Particular solutions in a notched hexagon

The vertices are A(0, 0), B(3, 0), C(4, 4), D(2, 2), E(1, 3) and F(0, 1), anticlockwise. Enclose the lowest eigenvalues of the continuum −∇² with hard walls.

Bounds are rounded outwards (lower ones down, upper ones up), and the relative error ε is rounded up.

In polar coordinates about a corner, with θ = 0 on the next side and continuous across the polygon, write [ν] = J_ν(1.72r) sin νθ. If ν is a multiple of 180°/angle, this vanishes on both adjacent sides. The sum u of the terms below solves −∇²u = 1.72²u exactly, and is fitted to be small on the walls. Every fit starts from an accurate finite-element estimate of the level.

corner | angle | terms | r, θ at (1.6, 1) | value there
A | 90° | −1.17[2] − 1.29[4] | 1.887, 32.0° | −0.6752
B | 104.04° | 1.26[1.730] − 2.11[3.460] | 1.720, 68.5° | 0.9242
C | 30.96° | 0.27[5.813] | 3.842, 6.3° | 0.0533
D | 270° | 1.26[2/3] + 0.24[4/3] − 0.92[2] − 0.03[8/3] − 0.55[10/3] + 1.1[4] + 1.17[14/3] | 1.077, 113.2° | 1.0168
E | 71.57° | −1.81[2.515] | 2.088, 43.3° | −0.7816
F | 153.43° | 0.45[1.173] − 0.84[2.346] − 0.71[3.519] | 1.600, 90.0° | 0.4632

side | u at its midpoint, corner by corner | proved bound on its size along the side
AB | 0.0815 + 0.3187 − 0.3187 − 0.0783 = 0.0032 | 0.014
BC | 0.111 − 0.365 + 0.525 − 0.287 = −0.016 | 0.032
CD | 0.3112 − 0.6928 + 0.7511 − 0.3697 = −0.0002 | 0.020
DE | 0.377 − 0.449 − 0.041 + 0.091 = −0.022 | 0.031
EF | −0.023 + 0.288 − 0.094 − 0.163 = 0.008 | 0.035
FA | 0.3945 − 0.0135 − 0.2503 − 0.1281 = 0.0026 | 0.018

On the disc of radius 1 about (1.6, 1), the angular mean of u is 1.001 J₀(1.72r), whose square integrates to 1.001²π×1²(J₀² + J₁²), with J₀ = 0.386 and J₁ = 0.579 at the rim. So ‖u‖ ≥ 1.23. Then ε = (wall maximum)√area/‖u‖ ≤ 0.035√8.5/1.23 ≤ 0.083, and Moler–Payne puts a level between 1.72²/(1 ± ε), in [2.73, 3.23]. It is λ₁, since finite elements prove λ₂ ≥ 5.72. Longer sums, with the wavenumber refitted, give:

terms | relative error ε | lower | upper | time
24 | 0.0036 | 2.972 | 2.994 | 0.4 s
32 | 0.00087 | 2.9807 | 2.9860 | 0.4 s
40 | 0.00015 | 2.98286 | 2.98376 | 0.4 s
48 | 2.2×10⁻⁵ | 2.98324 | 2.98338 | 0.6 s

With one corner left out and all 40 terms placed at the others, ε is 0.71 without D (ν = 2/3), 0.018 without F (ν = 1.173), 0.0058 without B (ν = 1.730), 0.00041 without E (ν = 2.515), 0.00020 without C (ν = 5.813) and 0.00013 without A (ν = 2).

Higher levels are enclosed in the same way, and numbered by finite-element bounds on their neighbours.

level | the one before ≤ | the next ≥ | ε, 48 terms | enclosure
2 | 2.99 | 8.29 | 1.8×10⁻⁵ | 5.77689 to 5.77710
3 | 5.78 | 9.26 | 8.5×10⁻⁵ | 8.4344 to 8.4360
4 | 8.44 | 11.8 | 0.00011 | 9.4019 to 9.4041